Three-spin clusters in a Heisenberg magnet on a ring of seven sites

Site i has spin sᵢ and spin vector Sᵢ (ħ = 1). Enclose the lowest eigenvalue E₀ of
  (a) H = 3S₁·S₂ + 3S₁·S₇ + S₂·S₃ + 2S₃·S₄ + S₄·S₅ + 3S₅·S₆ + 3S₆·S₇, with all spins 1/2
  (b) H = 2S₁·S₂ + 2S₁·S₇ + 3S₂·S₃ + 3S₃·S₄ + 2S₄·S₅ + 2S₅·S₆ + 3S₆·S₇, with all spins 1/2

Bounds are rounded outwards (lower ones down, upper ones up). Percentages come from the rounded numbers as printed.

(a) Giving each term its own lowest eigenvalue, E₀ ≥ −12. On the doublets of three spins ½, the swaps 2Sᵢ·Sⱼ + ½ act as reflections in mirrors 60° apart. So a cluster with couplings u, v, w has the levels −(u + v + w)/4 ± R/2, with R² = u² + v² + w² − uv − uw − vw, and a quartet at (u + v + w)/4. Split H into these parts:
  3S₁·S₂ + 3S₁·S₇ has R² = 9 + 9 − 9 = 9, minimum −3
  S₂·S₃ + S₃·S₄ has R² = 1 + 1 − 1 = 1, minimum −1
  S₃·S₄ + S₄·S₅ has R² = 1, minimum −1
  3S₅·S₆ + 3S₆·S₇ has R² = 9, minimum −3
The shared terms add up: 1 + 1 = 2 for S₃·S₄. So E₀ ≥ −8.

For an upper bound, take −a + b − c, where a = (1,2)(3,4)(5,6), b = (1,2)(3,4)(6,7), c = (1,7)(3,4)(5,6) are products of singlets (↑↓ − ↓↑)/√2, with the free spin up. Between two of them, Sᵢ·Sⱼ is −3/4 or 3/4 times the overlap if their bonds link i to j in an odd or even number of steps, and otherwise 0. So
  ⟨a|H|a⟩ = (3/4)(−3 − 2 − 3) = −6
  ⟨a|b⟩ = −1/2, ⟨a|H|b⟩ = (−3/8)(−3 − 2 − 3 − 3) = 33/8
  ⟨a|c⟩ = 1/2, ⟨a|H|c⟩ = (3/8)(−3 − 3 − 2 − 3) = −33/8
  ⟨b|H|b⟩ = (3/4)(−3 − 2 − 3) = −6
  ⟨b|c⟩ = −1/4, ⟨b|H|c⟩ = (−3/16)(−3 − 3 − 2 − 3 − 3) = 21/8
  ⟨c|H|c⟩ = (3/4)(−3 − 2 − 3) = −6
and ⟨H⟩ = [−6 − 2·(33/8) + 2·(−33/8) − 6 − 2·(21/8) − 6]/[1 − 2·(−1/2) + 2·(1/2) + 1 − 2·(−1/4) + 1] = −159/22 ≤ −7.2272.

Hence −8 ≤ E₀ ≤ −7.2272, a gap of 11% of the trial energy's depth below the spectrum's mean (at 0). Numerically (uncertified) E₀ ≈ −7.3524, so the lower bound has 84% of the slack.

(b) Term by term, E₀ ≥ −51/4. Split H into these parts:
  (3/2)S₁·S₂ + (3/2)S₂·S₃ has R² = 9/4 + 9/4 − 9/4 = 9/4, minimum −3/2
  (1/2)S₁·S₂ + (1/2)S₁·S₇ has R² = 1/4 + 1/4 − 1/4 = 1/4, minimum −1/2
  (3/2)S₁·S₇ + (3/2)S₆·S₇ has R² = 9/4, minimum −3/2
  (3/2)S₂·S₃ + (3/2)S₃·S₄ has R² = 9/4, minimum −3/2
  (3/2)S₃·S₄ + (3/2)S₄·S₅ has R² = 9/4, minimum −3/2
  (1/2)S₄·S₅ + (1/2)S₅·S₆ has R² = 1/4, minimum −1/2
  (3/2)S₅·S₆ + (3/2)S₆·S₇ has R² = 9/4, minimum −3/2
Here 3/2 + 1/2 = 2 for S₁·S₂, S₄·S₅; 3/2 + 3/2 = 3 for S₂·S₃, S₆·S₇, S₃·S₄; 1/2 + 3/2 = 2 for S₁·S₇, S₅·S₆. So E₀ ≥ −17/2 = −8.5.

For an upper bound, take 3a + 3b − c + d, where a = (1,2)(3,4)(6,7), b = (2,3)(4,5)(6,7), c = (1,4)(2,5)(6,7), d = (1,5)(2,3)(4,7). So
  ⟨a|H|a⟩ = (3/4)(−2 − 3 − 3) = −6
  ⟨a|b⟩ = 1/4, ⟨a|H|b⟩ = (3/16)(−2 − 3 − 3 − 2 − 3) = −39/16
  ⟨a|c⟩ = −1/4, ⟨a|H|c⟩ = (−3/16)(−2 − 3 − 3 − 2 − 3) = 39/16
  ⟨a|d⟩ = −1/8, ⟨a|H|d⟩ = (−3/32)(−2 + 2 − 3 − 3 + 2 + 2 − 3) = 15/32
  ⟨b|H|b⟩ = (3/4)(−3 − 2 − 3) = −6
  ⟨b|c⟩ = −1/4, ⟨b|H|c⟩ = (−3/16)(−2 − 3 − 3 − 2 − 3) = 39/16
  ⟨b|d⟩ = 1/4, ⟨b|H|d⟩ = (3/16)(−2 − 3 − 2 − 2 − 3) = −9/4
  ⟨c|H|c⟩ = (3/4)(−3) = −9/4
  ⟨c|d⟩ = 1/8, ⟨c|H|d⟩ = (3/32)(2 + 2 − 3 + 3 + 2 + 2 − 3) = 15/32
  ⟨d|H|d⟩ = (3/4)(−3) = −9/4
and ⟨H⟩ = [9·(−6) + 18·(−39/16) − 6·(39/16) + 6·(15/32) + 9·(−6) − 6·(39/16) + 6·(−9/4) − 9/4 − 2·(15/32) − 9/4]/[9 + 18·(1/4) − 6·(−1/4) + 6·(−1/8) + 9 − 6·(−1/4) + 6·(1/4) + 1 − 2·(1/8) + 1] = −789/112 ≤ −7.0446.

Hence −8.5 ≤ E₀ ≤ −7.0446, a gap of 21% of the trial energy's depth below the spectrum's mean (at 0). Numerically E₀ ≈ −7.1903, so the lower bound has 90% of the slack.